Quantum Max Cut on a graph with 10 vertices and 14 edges

On 10 qubits, hᵢⱼ = (1 − SWAPᵢⱼ)/2 projects on a singlet. Bound the top eigenvalue λ of Σ hᵢⱼ over the 14 edges 1–2, 1–3, 2–3, 2–7, 3–4, 3–7, 4–5, 5–6, 6–7, 7–8, 7–10, 8–9, 8–10, 9–10.

Bounds are rounded outwards (lower ones down, upper ones up). Percentages come from the printed bounds, and the share of λ that the matching achieves is rounded down.

Any state's score bounds λ from below. A maximum cut, {1,2,4,6,8,10} | {3,5,7,9}, misses 1–2, 3–7, 8–10, and scores 11/2 as a product state. Singlets on the matching 1–2, 3–4, 5–6, 7–10, 8–9 leave 1/4 on the other edges, and score 5 + 9/4 = 7.25.

From above, a star of d edges has Σh ≤ (d+1)/2, so the positive parts of 2⟨h⟩ − 1 form a fractional matching. Its dual, yᵢ + yⱼ ≥ 1 with y = 1/2 on every vertex, gives λ ≤ (14 + 5)/2 = 9.5.

Squares of Hermitian operators are nonnegative, and expand by h² = h and {hᵢⱼ, hᵢₖ} = (hᵢⱼ + hᵢₖ − hⱼₖ)/2.
  (5 − 4h₃,₄ − 2h₄,₅)² = 25 − 20h₃,₄ − 12h₄,₅ − 4h₃,₅, weight 3
  (5 − 2h₄,₅ − 4h₅,₆)² = 25 − 12h₄,₅ − 20h₅,₆ − 4h₄,₆, weight 2
  (3 − (h₂,₇ + h₃,₇ + h₆,₇ + h₇,₈ + h₇,₁₀))² = 9 − 3(h₂,₇ + h₃,₇ + h₆,₇ + h₇,₈ + h₇,₁₀) − 0.5(h₂,₃ + h₂,₆ + h₂,₈ + h₂,₁₀ + h₃,₆ + h₃,₈ + h₃,₁₀ + h₆,₈ + h₆,₁₀ + h₈,₁₀), weight 20
  (3 − 2(h₁,₂ + h₁,₃ + h₂,₃))² = 9 − 6(h₁,₂ + h₁,₃ + h₂,₃), weight 10
  (3 − 2(h₈,₉ + h₈,₁₀ + h₉,₁₀))² = 9 − 6(h₈,₉ + h₈,₁₀ + h₉,₁₀), weight 10
The weighted sum is ≥ 0, with constant 3×25 + 2×25 + 20×9 + 10×9 + 10×9 = 485. Dropping non-edges, each coefficient of −h should reach 60:
  1–2: 10×6 = 60
  1–3: 10×6 = 60
  2–3: 20×0.5 + 10×6 = 70
  2–7: 20×3 = 60
  3–4: 3×20 = 60
  3–7: 20×3 = 60
  4–5: 3×12 + 2×12 = 60
  5–6: 2×20 = 40, short by 20
  6–7: 20×3 = 60
  7–8, 7–10: 20×3 = 60
  8–9, 9–10: 10×6 = 60
  8–10: 20×0.5 + 10×6 = 70
Since h ≤ 1, λ ≤ (485 + 20)/60 < 8.4167.

Diagonalization certifies 7.84416 ≤ λ ≤ 7.84417. Measured from the lower end, the stars are 21% off and these squares 7.3%. At level k of a hierarchy, a semidefinite program finds the best sum of squares of degree-k polynomials in Paulis or swaps:
  Pauli level 1 (37 moments): λ ≤ 10.4470, 33% off
  swap level 1 (471 moments, 0.1 s): λ ≤ 7.9251, 1.0% off
  Pauli level 2 (471 moments, 0.3 s): λ ≤ 7.8600, 0.20% off
  swap level 1 plus products of two edges (1141 moments, 1 s): λ ≤ 7.84417, <0.001% off

Uncertified ⟨h⟩ at swap level 1 (in brackets, the top eigenstate), for one edge of each symmetry class: 0.86 (0.93) on 1–2, 0.44 (0.33) on 1–3, 0.19 (0.21) on 2–3, 0.55 (0.49) on 2–7, 0.86 (0.92) on 3–4, 0.41 (0.38) on 3–7, 0.52 (0.42) on 4–5, 0.87 (0.94) on 5–6, 0.44 (0.37) on 6–7, 0.65 (0.68) on 7–8, 0.74 (0.75) on 8–9, 0.01 (0.00) on 8–10. The relaxation puts 7.539 on the 21 pairs within {1…7}, where a total spin ≥ 1/2 allows (7 − 1)(7 + 3)/8 = 7.5. That constraint alone gives 7.9223, closing 3% of the gap.

Total spin 5 scores 0. For each lower total spin S, the top eigenvalue, and its bound from swap level 1 with ⟨hS²⟩ = S(S+1)⟨h⟩ imposed:
  S = 4, irrep [9,1], dimension 10 − 1 = 9: 3.193; bound 3.193
  S = 3, irrep [8,2], dimension 45 − 10 = 35: 5.034; bound 5.216
  S = 2, irrep [7,3], dimension 120 − 45 = 75: 6.396; bound 6.778
  S = 1, irrep [6,4], dimension 210 − 120 = 90: 7.555; bound 7.740
  S = 0, irrep [5,5], dimension 252 − 210 = 42: 7.844; bound 7.875
Only S = 0 has a bound reaching λ.

By the printed squares alone, the matching achieves 7.25/8.4167 ≥ 86.1% of λ.